A spin-1 Coulomb problem with Rashba coupling, in a Zeeman field

In effective atomic units, H = ½p² + 2(S_xp_y − S_yp_x) − 2S_z − 1/r, with spin-1 matrices S. Enclose E, the lowest level with J_z = L_z + S_z = 1, in the 2D continuum.

Bounds, including intermediate ones, are rounded outwards (lower ones down, upper ones up), and each ε up to which W ≥ 0 is proved is rounded down. Gaps and percentages come from the printed numbers.

Without the attraction, H₀ has the lowest band ½p² − √((2p_y)² + (2p_x)² + 2²). At its minimum the spin makes an angle with the field whose cosine is 0.5, and the energy is E₀ = −2²/2 − 2²/8 = −2.5.

Absorbing the coupling into a matrix gauge field costs at most (4 + 4)/2, so the diamagnetic inequality gives E ≥ −2 − 4 − 2 = −8. Giving 0.25p² to the attraction puts its lowest level in this sector, n = 1/2, at −2/0.5. Then the band of H₀ − 0.25p² starts at −2²/1 − 0.5·2²/8 = −4.25. Together, E ≥ −8.250. From above, the trial function e^(−λr) with n, m, spin = 1/2, 0, +1 has ⟨H⟩ = 0.5λ² − 2λ − 2, and λ = 2 gives E ≤ −4.

To prove E ≥ ε, show that H − ε has no negative eigenvalue. For a share t of the kinetic energy, write H − ε = [t(p² + λ²)/2 − 1/r] + W. The bracket is diagonal in the Sturmians, which are Coulomb functions with the common exponent λ and ⟨1/r⟩ = 1. Its entries are tλn − 1, with n = radial nodes + |m| + ½, so only the first few are negative. If W ≥ 0, then W ≥ WP(PWP)⁻¹PW for any projector P (Aronszajn), and with P on a few Sturmians that leaves a finite matrix. For one function φ, with w = ⟨s, Wφ⟩ on each Sturmian s, the determinant changes sign, so that one negative eigenvalue is lifted, if ⟨φ, Wφ⟩ + Σw²/(tλn − 1) < 0. Sturmians left out of a table have w = 0.

Take t = 0.39, λ = 3.5 and ε = −5.98. Then the band of H₀ − 0.195p² starts at −2²/1.22 − 0.61·2²/8 ≥ −3.58369. That is at least ε + tλ²/2 = −3.59125, so W ≥ 0. For the single Sturmian φ with n, m, spin = 1/2, 0, +1,
  Wφ = [1.0675/r − 0.145 + 2(S_xp_y − S_yp_x) − 2S_z]φ.
The table has each operator's element between s and φ at λ = 1. By scaling, w is their sum with the weights −0.145/3.5 ≈ −0.041429, 2 and −2/3.5 ≈ −0.57143, plus 1.0675 for s = φ.
s (n, m, spin) | overlap | S_xp_y − S_yp_x | S_z | w | tλn − 1 | w²/(tλn − 1)
1/2, 0, +1 | 1/2 | 0 | 1/2 | 0.7611 | −0.3175 | −1.824
3/2, 0, +1 | −1/2 | 0 | −1/2 | 0.3064 | 1.0475 | 0.08962
3/2, 1, 0 | 0 | 1/2 | 0 | 1.000 | 1.0475 | 0.9547
The last column and ⟨φ, Wφ⟩ = 0.7611 add up to −0.019 < 0. That lifts the bracket's only negative entry, so E ≥ −5.98.

A mixture φ = Σ c·s does better, at t = 0.4, λ = 3 and ε = −5.55. Then the band of H₀ − 0.2p² starts at −2²/1.2 − 0.6·2²/8 = −109/30. That covers ε + tλ²/2 = −3.75. With ⟨X⟩ for ⟨s, Xφ⟩ at λ = 3,
  w = ⟨s, Wφ⟩ = 1.8·n·c + 1.05⟨1⟩ + 2⟨S_xp_y − S_yp_x⟩ − 2⟨S_z⟩.
s (n, m, spin) | c | ⟨1⟩ | ⟨S_xp_y − S_yp_x⟩ | ⟨S_z⟩ | w | tλn − 1 | w²/(tλn − 1)
1/2, 0, +1 | 15 | 2.667 | −2.000 | 2.667 | 6.966 | −0.4 | −121.3
3/2, 0, +1 | −1 | −3.000 | 0 | −3.000 | 0.1500 | 0.8 | 0.028
3/2, 1, 0 | −4 | −2.000 | 8.725 | 0 | 4.550 | 0.8 | 25.88
5/2, 0, +1 | 0 | 0.3333 | 2.000 | 0.3333 | 3.683 | 2 | 6.782
5/2, 1, 0 | 0 | 1.1547 | −0.86603 | 0 | −0.5196 | 2 | 0.13
5/2, 2, −1 | 1 | 0.8333 | −4.899 | −0.8333 | −2.756 | 2 | 3.798
7/2, 1, 0 | 0 | 0 | −0.5000 | 0 | −1.000 | 3.2 | 0.31
7/2, 2, −1 | 0 | −0.3727 | 0 | 0.3727 | −1.137 | 3.2 | 0.40
Here Σ cw = 83.38 and the last column sums to −83.97. Their total is negative, so E ≥ −5.55.

Now P takes all Sturmians with n ≤ N. The upper bound is Rayleigh–Ritz's in the same shells, with its own λ, and both are checked in interval arithmetic.
N | functions | λ | t | lower | upper | gap/binding | seconds, given λ
1/2 | 1 | 3.5 | 0.39 | −5.98 | −4.0 | 0.66 | 0.009
3/2 | 3 | 3 | 0.417 | −5.61 | −5.16 | 0.15 | 0.01
5/2 | 6 | 3.5 | 0.345 | −5.5001 | −5.463 | 0.012 | 0.01
9/2 | 12 | 3.5 | 0.344 | −5.49035 | −5.48971 | 2.1e-4 | 0.01
13/2 | 18 | 3.5 | 0.344 | −5.4901733 | −5.4901634 | 3.3e-6 | 0.01
19/2 | 27 | 3 | 0.4 | −5.490170467 | −5.490170450 | 5.7e-9 | 0.009
The binding energy obeys 2.990170450 ≤ E₀ − E ≤ 2.990170467, and relative gaps use its lower end. The earlier lower bounds fall short of the best upper one by 84% (diamagnetic inequality), 92% (shared kinetic energy), 16% (one-function projection) and 2.0% (mixture).

Perturbation theory from −2 adds −2 at first order, and −2 (|m| = 1) at second order. Its total, −6.000, is below the best lower bound by 17% of the binding energy.

At N = 9/2 and λ = 3.5, a small t leaves more Sturmians with tλn < 1, and a large t makes W ≥ 0 fail sooner:
t | 1/(tλ) | W ≥ 0 is proved up to ε = | lower
0.03 | 9.52 | −2.731 | none found
0.09 | 3.17 | −3.205 | −5.4965
0.2 | 1.43 | −4.125 | −5.4913
0.344 | 0.831 | −5.484 | −5.49035
0.67 | 0.426 | −10.330 | −10.34

The best Ritz function's moments (uncertified), with the first trial's in brackets, are ⟨1/r⟩ ≈ 4.58 (4.00), ⟨r⟩ ≈ 0.412 (0.500), ⟨S_xp_y − S_yp_x⟩ ≈ −1.74 (0) and ⟨S_z⟩ ≈ 0.729 (1.00). The weights of abs(m) = 0, 1 and 2 are 0.75675, 0.21579 and 0.02746.

Other levels, bounded the same way:
sector | level | lower | upper | level − E ≥ | ≤
J_z = 0 | 1 | −5.2323 | −5.2322 | 0.2578 | 0.2580
J_z = 2 | 1 | −3.3834 | −3.3833 | 2.1067 | 2.1069
J_z = −1 | 1 | −3.8362 | −3.8361 | 1.6539 | 1.6541

The sector's lowest level of H + gS_z is concave in g, and its slope is the mean ⟨S_z⟩. So the chords between lower bounds at ±g and E ≤ −5.490170450 enclose that mean.
g | lower at g | lower at −g | mean ≥ | ≤
0.6 | −5.069613760 | −5.942163750 | 0.700 | 0.754
0.06 | −5.446570679 | −5.534082889 | 0.7266 | 0.7319
0.006 | −5.485796292 | −5.494547769 | 0.72902 | 0.72956